Heat-bath dynamics of a binary source with two bits of memory

A doubly infinite stationary sequence of bits continues with a 1 after 00, 01, 10 and 11 with probabilities 3/4, 1/2, 1/4 and 1/2. At rate 1 each site is redrawn given all the others. Bound the generator's gap Δ in equilibrium.

All bounds are rounded outwards (lower ones down, upper ones up). The percentage width comes from the printed bounds, as does the percentage after “at least”, which is rounded down.

Minus the generator is H = Σhᵢ, with projectors hᵢ = 1 − (conditional average over site i). In each context, with a dot for that site, the odds of 0:1 are
1:18 in 00·00
1:2 in 00·01 00·10 00·11 01·00 01·10 01·11 10·00 11·00 11·10 11·11
9:2 in 01·01 10·01 10·10 10·11 11·01

Path coupling gives Δ ≥ κ if a one-site difference between two copies always heals faster, by κ, than it spreads. It spreads to a neighbour at the difference of that neighbour's two flip rates. The worst contexts, one for each net rate:
context | healing rate | spreading rates at offsets −2,−1,1,2 | net
0000·0001 | 1 | 16/57, 16/57, 16/57, 16/33 | −205/627
0100·0101 | 1 | 16/33, 16/33, 0, 16/33 | −5/11
0000·0010 | 1 | 16/57, 16/57, 16/33, 16/33 | −111/209
0100·0001 | 1 | 16/33, 16/33, 16/57, 16/33 | −461/627
0100·0010 | 1 | 16/33, 16/33, 16/33, 16/33 | −31/33
So it fails.

H² is H plus anticommutators, and only nearby ones can be negative. They obey {hᵢ,hⱼ} ≥ −c(hᵢ + hⱼ), with c the largest canonical correlation below 1 between the two sites, given the rest. The leading cases at each distance, one for each nonzero value:
context | joint weights | c²
00··00 | [[1,18], [18,36]] | 288²/(19·54·19·54) = 256/3249
00··01 | [[1,2], [18,4]] | 32²/(3·22·19·6) = 256/1881
01··10 | [[9,2], [2,4]] | 32²/(11·6·11·6) = 256/1089
00·0·00 | [[1,18], [18,36]] | 288²/(19·54·19·54) = 256/3249
00·0·01 | [[1,2], [18,4]] | 32²/(3·22·19·6) = 256/1881
01·0·01 | [[9,18], [18,4]] | 288²/(27·22·27·22) = 256/1089
So c ≤ 16/33 and 16/33 at distances 1 and 2: H² ≥ (1 − 2Σc)H has coefficient −31/33 and fails.

The transfer matrix on 00, 01, 10, 11 is [[1,3,0,0], [0,0,2,2], [3,1,0,0], [0,0,2,2]]/4. From x(x − 1)(4x² + x + 1) = 0 its top eigenvalue is 1, with eigenvector (1, 1, 1, 1). So P(000) = 1/16, P(001) = 3/16, P(010) = 1/8, P(011) = 1/8, P(100) = 3/16, P(101) = 1/16, P(110) = 1/8, P(111) = 1/8.

Upper bounds. A test function Σₓe^(ikx)uₓ gives Δ ≤ f/S, its Dirichlet form over its variance, per site. Below, [w] is 1 where the string w occurs and 0 elsewhere. For u = [0] at k = π/2, f sums probability × rate × |change|² over one direction of each move that contributes: 00(1→0)00 9/128 × 1/19 × 1; 00(1→0)01 3/128 × 1/3 × 1; 00(1→0)1 3/32 × 1/3 × 1; 10(1→0)00 3/128 × 1/3 × 1; 10(1→0)01 1/128 × 9/11 × 1; 10(1→0)1 1/32 × 9/11 × 1; 1(1→0)00 3/32 × 1/3 × 1; 1(1→0)01 1/32 × 9/11 × 1; 1(1→0)1 1/8 × 1/3 × 1. S is the Fourier sum of the covariances at all distances. The best few distinct bounds from each length of string, with k the best multiple of π/2 or π/3 for each u:
u | mean | covariance at distance 0, 1, … | k | S | f | Δ ≤
[0] | 1/2 | 1/4, 0, −1/16 | π/2 | 2/5 | 227/1254 | 0.453
[00] | 1/4 | 3/16, 0, −3/64 | π/2 | 3/10 | 69/418 | 115/209
[01] | 1/4 | 3/16, −1/16, −1/32 | 2π/3 | 1/3 | 1193/5016 | 0.714
[001] | 3/16 | 39/256, −9/256, −9/256 | π/2 | 147/640 | 0.155 | 0.675
[010] | 1/8 | 7/64, −1/64, 0 | 2π/3 | 17/96 | 761/6688 | 0.643
[1001] | 9/64 | 495/4096, −81/4096, −81/4096, 81/4096 | 2π/3 | 423/2048 | 0.1194 | 0.579
Optimizing u on 3, 4, 5, 7, 9 sites (4, 8, 16, 64, 256 parameters, 0.6 s) gives Δ ≤ 0.3756, 0.3726, 0.3715, 0.3711, 0.3711 at k = 7π/12.

Lower bounds. Let εₘ be the least nonzero level of m consecutive terms with the worst fixed boundary. Terms more than 2 apart commute, so their products are ≥ 0, and ‖h‖ ≤ 1. Squaring the block and adding its translates, as Knabe did, then gives Δ ≥ (mεₘ − 2²)/(m − 2), which no length below makes positive. A semidefinite program also finds a γ for which H² − γH splits into positive m-term pieces and positive distant products, so Δ ≥ γ.
m | largest matrix | εₘ ≥ | that boundary | unknowns in the program | γ | seconds
3 | 8 | 0.4581 | 00…10 | 96 | 0.314 | 0.09
4 | 16 | 0.4257 | 00…00 | 448 | 0.347 | 0.2
5 | 32 | 0.4153 | 01…10 | 1920 | 0.3634 | 2
6 | 64 | 0.4044 | 00…10 | 7936 | 0.3678 | 84
7 | 128 | 0.3974 | 00…00 | – | not run | 0.1
8 | 256 | 0.4000 | 00…10 | – | not run | 0.7

So 0.3678 ≤ Δ ≤ 0.3711, a width of 0.89% of the upper bound. The level ε₈ exceeds Δ by at least 7.7%.